18 strictly correlated electrons in a dome-shaped cloud with a dome-shaped core

In continuous three-dimensional space, 18 electrons have a density ρ that is the sum of a part ∝ (1 − r²/4)^(3/2) for r < 2, holding 2, and a part ∝ √(1 − r²/36) for r < 6, holding 16. Pairs at distance d repel with w = exp(−d/5)/d. V is the least mean repulsion of any plan, a joint distribution of the 18 positions with density ρ.

Bounds on V are rounded outwards (lower ones down, upper ones up), and percentages come from the printed numbers unless stated otherwise.

A first bound uses only ∫r²ρ = 2·1.5 + 16·18 = 291. As Σ_{i<j} d² = 18Σ|r_i|² − |Σr_i|², the mean d² of the 153 pairs is at most (2/17)·291 ≈ 34.2, and since w is falling and convex in d², V is at least 153 times w at that d²: V ≥ 8.1.

Upper bounds. The mean number N(r) within r is 1, 2, … at r = 1.10, 1.50, 2.02, 2.56, 2.96, 3.28, 3.55, 3.80, 4.03, 4.24, 4.45, 4.64, 4.84, 5.03, 5.22, 5.42, 5.65. Cut ρ into 1800 thin shells of equal weight, deal them into 100 equally likely configurations, optimize each one's angles and rotate it at random. Placing electrons at N(r) = t, 1 + t, 2 + t, … for 0 < t < 1 gives V ≤ 12.3922, the zigzag t, 2 − t, 2 + t, 4 − t, 4 + t, … gives 12.3543, and annealing the deal gives 12.3443 (24 s).

Lower bounds. Suppose w ≥ g = u(r) + u(r′) + Σ_{l≤L} K_l(r, r′) P_l(cos θ) at all radii and mutual angles θ, where each kernel K_l is positive semidefinite. Summed over all pairs and self-pairs, its term is a sum of squared multipole moments, which average at least those of ρ (zero for l > 0). So V ≥ 17∫ρu + ½∬ρρK₀ − ½Σ∫ρK_l(r, r). A semidefinite program finds g in 20 radial splines, and interval arithmetic checks it everywhere, lowering it slightly where needed. Gaps to the best plan are relative to its repulsion:
L | unknowns | V ≥ | gap | time | g at r = r′ = 4
0 | 210 | 6.3053 | 49% | 4 s | 0.0252
1 | 420 | 10.5983 | 14% | 5 s | 0.0567 + 0.0517 cos θ
2 | 630 | 11.6762 | 5.4% | 6 s | 0.0699 + 0.0739 cos θ + 0.0292 P₂
3 | 840 | 12.1853 | 1.3% | 7 s | 0.0803 + 0.0944 cos θ + 0.0531 P₂ + 0.0210 P₃
4 | 1050 | 12.2976 | 0.38% | 7 s | 0.0849 + 0.1032 cos θ + 0.0654 P₂ + 0.0308 P₃ + 0.0090 P₄
6 | 1470 | 12.3172 | 0.22% | 12 s | 0.0874 + 0.1086 cos θ + 0.0726 P₂ + 0.0376 P₃ + 0.0145 P₄ + 0.0033 P₅
8 | 1890 | 12.3174 | 0.22% | 15 s | 0.0873 + 0.1081 cos θ + 0.0720 P₂ + 0.0371 P₃ + 0.0142 P₄ + 0.0032 P₅ + 0.0001 P₈
Terms of g under 0.00005 in size are left out.

So 12.3174 ≤ V ≤ 12.3443. What follows is uncertified. In the best plan, multipole fluctuations account for 2% of the unrounded gap (l = 1), 6% (l = 2), 10% (l = 3), 5% (l = 4) and 5% (l = 5). The rest is any other l, w − g on the plan's pairs, and discretization.

The bound's derivative approximates the Kantorovich potential v = δV/δρ; a trap −v would balance the repulsion. The last three columns are averages over the best plan, for an electron at r and for the count within r:
r | N(r) | ρ | v − v(5.9) | outward force | distance to nearest neighbour | count's variance
0.6 | 0.20 | 0.21 | 2.03 | 0.30 | 1.9 | 0.2
0.9 | 0.60 | 0.17 | 1.92 | 0.39 | 2.0 | 0.2
1.7 | 2.45 | 0.058 | 1.57 | 0.46 | 2.1 | 0.8
2.7 | 4.32 | 0.027 | 1.12 | 0.43 | 2.8 | 0.2
3.3 | 6.08 | 0.025 | 0.865 | 0.41 | 3.0 | 1.2
3.8 | 8.00 | 0.023 | 0.664 | 0.39 | 3.4 | 0.6
4.2 | 9.80 | 0.021 | 0.515 | 0.36 | 3.5 | 1.2
4.6 | 11.78 | 0.019 | 0.376 | 0.33 | 3.6 | 0.8
5 | 13.86 | 0.017 | 0.249 | 0.31 | 3.7 | 2.7
5.3 | 15.39 | 0.014 | 0.161 | 0.28 | 3.8 | 3.0
5.8 | 17.55 | 0.0077 | 0.0247 | 0.25 | 3.9 | 0.5
5.9 | 17.84 | 0.0055 | 0 | 0.24 | 3.9 | 0.2

How closely the rounded series for g follow w at r = r′ = 4 (rounded and not yet lowered, they can slightly exceed it):
θ | w | L = 1 | L = 2 | L = 4 | L = 8
15° | 0.7772 | 0.1066 | 0.1675 | 0.2743 | 0.2978
30° | 0.3192 | 0.1015 | 0.1521 | 0.2254 | 0.2376
45° | 0.1771 | 0.0933 | 0.1295 | 0.1651 | 0.1682
60° | 0.1123 | 0.0826 | 0.1032 | 0.1122 | 0.1123
75° | 0.0775 | 0.0701 | 0.0774 | 0.0761 | 0.0768
90° | 0.0570 | 0.0567 | 0.0553 | 0.0556 | 0.0567
105° | 0.0443 | 0.0433 | 0.0391 | 0.0440 | 0.0443
120° | 0.0361 | 0.0309 | 0.0293 | 0.0360 | 0.0361
150° | 0.0276 | 0.0119 | 0.0242 | 0.0266 | 0.0276
180° | 0.0252 | 0.0050 | 0.0252 | 0.0253 | 0.0252

Each program's dual is a relaxed pair distribution. In any plan 18 + 2⟨Σ_{i<j} P_l(cos θ)⟩ is a mean square, but these distributions need to keep it nonnegative only for l ≤ L:
l | L = 1 | L = 2 | L = 4 | L = 8 | plan
1 | 0.3 | 0.02 | 0.1 | 0.1 | 0.1
2 | −130 | 1.6 | 0.4 | 0.3 | 0.4
3 | 42 | −126 | 5 | 4 | 4
4 | 124 | 122 | 4 | 5 | 7
5 | −11 | 10 | −29 | 1.2 | 1.7
6 | −63 | 98 | 92 | 42 | 49